Overlapping pair projectors on a graph of six sites and seven bonds

Each site has d states, and Pᵢⱼ projects two sites on the pair state (i,j) = Σₖ|kk⟩/√d. Enclose the lowest eigenvalue E₀ of
  (a) H = −P₁₂ − 3P₁₃ − 3P₂₄ − P₃₅ − P₃₆ − P₄₅ − P₄₆, with d = 4
  (b) H = −4P₁₂ − P₁₃ − P₂₄ − 2P₃₅ − 2P₃₆ − 2P₄₅ − 2P₄₆, with d = 3
  (c) H = −P₁₂ − 4P₁₃ − 4P₂₄ − 4P₃₅ − 4P₃₆ − 4P₄₅ − 4P₄₆, with d = 5
  (d) H = −P₁₂ − P₁₃ − P₂₄ − P₃₅ − P₃₆ − P₄₅ − P₄₆, with d = 3

Bounds, including intermediate ones, are rounded outwards (lower ones down, upper ones up). Percentages come from the rounded numbers as printed.

(a) Giving each term its own lowest eigenvalue, E₀ ≥ −11. Two projectors that share a site obey PP′P = P/d², so their ranges overlap by 1/d. Divide each bond's coupling into weights w for its two ends. Around one site, Σ wP is then at most the top eigenvalue of the Gram matrix with diagonal w and other entries √(ww′)/d. That matrix is diagonal plus rank one, so a number λ, no less than any w, is at least that eigenvalue if Σ w/(dλ − (d − 1)w) ≤ 1. Split −H into the left sides of
  (1/2)P₁₂ + P₁₃ ≤ 1.06, as 0.5/2.74 + 1/1.24 ≤ 0.9890
  (1/2)P₁₂ + P₂₄ ≤ 1.06, as 0.5/2.74 + 1/1.24 ≤ 0.9890
  2P₁₃ + P₃₅ + P₃₆ ≤ 2.25, as 2/3 + 1/6 + 1/6 = 1
  2P₂₄ + P₄₅ + P₄₆ ≤ 2.25, as 2/3 + 1/6 + 1/6 = 1
So E₀ ≥ −6.62.

For an upper bound, take 4a + b with a = (1,3)(2,4)(5,6), b = (1,3)(2,5)(4,6). Two such products, drawn together, form loops, and overlap by d^(loops − pairs). Pᵢⱼ multiplies that by 1 if i and j are an odd number of steps apart on a loop, by 1/d if an even number, and by 1/d² if on different loops. So
  ⟨a|H|a⟩ = −(6 + 5/16) = −101/16
  ⟨a|b⟩ = 1/4, ⟨a|H|b⟩ = −(1/4)(7 + 1/4 + 3/16) = −119/64
  ⟨b|H|b⟩ = −(4 + 7/16) = −71/16
and ⟨H⟩ = [16·(−101/16) + 8·(−119/64) − 71/16]/[16 + 8·(1/4) + 1] = −1925/304 ≤ −6.3322.

Hence −6.62 ≤ E₀ ≤ −6.3322, a gap of 5.1% of the trial energy's depth below the spectrum's mean (at −11/16). Numerically (uncertified) E₀ ≈ −6.4768, so the upper bound has 50% of the slack.

(b) Term by term, E₀ ≥ −14. Split −H into the left sides of
  2P₁₂ + (1/2)P₁₃ ≤ 2.08, as 2/2.24 + 0.5/5.24 ≤ 0.9883
  2P₁₂ + (1/2)P₂₄ ≤ 2.08, as 2/2.24 + 0.5/5.24 ≤ 0.9883
  (1/2)P₁₃ + 2P₃₅ + 2P₃₆ ≤ 2.77, as 0.5/7.31 + 2/4.31 + 2/4.31 ≤ 0.9965
  (1/2)P₂₄ + 2P₄₅ + 2P₄₆ ≤ 2.77, as 0.5/7.31 + 2/4.31 + 2/4.31 ≤ 0.9965
So E₀ ≥ −97/10 = −9.7.

For an upper bound, take a + b with a = (1,2)(3,5)(4,6), b = (1,2)(3,6)(4,5). So
  ⟨a|H|a⟩ = −(8 + 6/9) = −26/3
  ⟨a|b⟩ = 1/3, ⟨a|H|b⟩ = −(1/3)(12 + 2/9) = −110/27
  ⟨b|H|b⟩ = −(8 + 6/9) = −26/3
and ⟨H⟩ = [−26/3 + 2·(−110/27) − 26/3]/[1 + 2·(1/3) + 1] = −86/9 ≤ −9.5555.

Hence −9.7 ≤ E₀ ≤ −9.5555, a gap of 1.8% of the trial energy's depth below the spectrum's mean (at −14/9). Numerically E₀ ≈ −9.5940, so the lower bound has 73% of the slack.

(c) Term by term, E₀ ≥ −25. Split −H into the left sides of
  (1/2)P₁₂ + (1/2)P₁₃ ≤ 0.6, as 0.5/1 + 0.5/1 = 1
  (1/2)P₁₂ + (1/2)P₂₄ ≤ 0.6, as 0.5/1 + 0.5/1 = 1
  (7/2)P₁₃ + 4P₃₅ + 4P₃₆ ≤ 5.4, as 3.5/13 + 4/11 + 4/11 ≤ 0.9966
  (7/2)P₂₄ + 4P₄₅ + 4P₄₆ ≤ 5.4, as 3.5/13 + 4/11 + 4/11 ≤ 0.9966
So E₀ ≥ −12.

For an upper bound, take 2a + 2b + c with a = (1,2)(3,5)(4,6), b = (1,2)(3,6)(4,5), c = (1,3)(2,5)(4,6). So
  ⟨a|H|a⟩ = −(9 + 16/25) = −241/25
  ⟨a|b⟩ = 1/5, ⟨a|H|b⟩ = −(1/5)(17 + 8/25) = −433/125
  ⟨a|c⟩ = 1/5, ⟨a|H|c⟩ = −(1/5)(13 + 12/25) = −337/125
  ⟨b|H|b⟩ = −(9 + 16/25) = −241/25
  ⟨b|c⟩ = 1/25, ⟨b|H|c⟩ = −(1/25)(21 + 4/5) = −109/125
  ⟨c|H|c⟩ = −(8 + 17/25) = −217/25
and ⟨H⟩ = [4·(−241/25) + 8·(−433/125) + 4·(−337/125) + 4·(−241/25) + 4·(−109/125) − 217/25]/[4 + 8·(1/5) + 4·(1/5) + 4 + 4·(1/25) + 1] ≤ −11.0539.

Hence −12 ≤ E₀ ≤ −11.0539, a gap of 9.4% of the trial energy's depth below the spectrum's mean (at −1).

(d) Term by term, E₀ ≥ −7. Split −H into the left sides of
  (1/2)P₁₂ + (1/2)P₁₃ ≤ 2/3, as 0.5/1 + 0.5/1 = 1
  (1/2)P₁₂ + (1/2)P₂₄ ≤ 2/3, as 0.5/1 + 0.5/1 = 1
  (1/2)P₁₃ + P₃₅ + P₃₆ ≤ 1.46, as 0.5/3.38 + 1/2.38 + 1/2.38 ≤ 0.9883
  (1/2)P₂₄ + P₄₅ + P₄₆ ≤ 1.46, as 0.5/3.38 + 1/2.38 + 1/2.38 ≤ 0.9883
So E₀ ≥ −319/75 ≥ −4.2534.

For an upper bound, take a + b with a = (1,2)(3,5)(4,6), b = (1,2)(3,6)(4,5). So
  ⟨a|H|a⟩ = −(3 + 4/9) = −31/9
  ⟨a|b⟩ = 1/3, ⟨a|H|b⟩ = −(1/3)(5 + 2/9) = −47/27
  ⟨b|H|b⟩ = −(3 + 4/9) = −31/9
and ⟨H⟩ = [−31/9 + 2·(−47/27) − 31/9]/[1 + 2·(1/3) + 1] = −35/9 ≤ −3.8888.

Hence −4.2534 ≤ E₀ ≤ −3.8888, a gap of 12% of the trial energy's depth below the spectrum's mean (at −7/9). Numerically E₀ ≈ −4.0448, so the lower bound has 57% of the slack.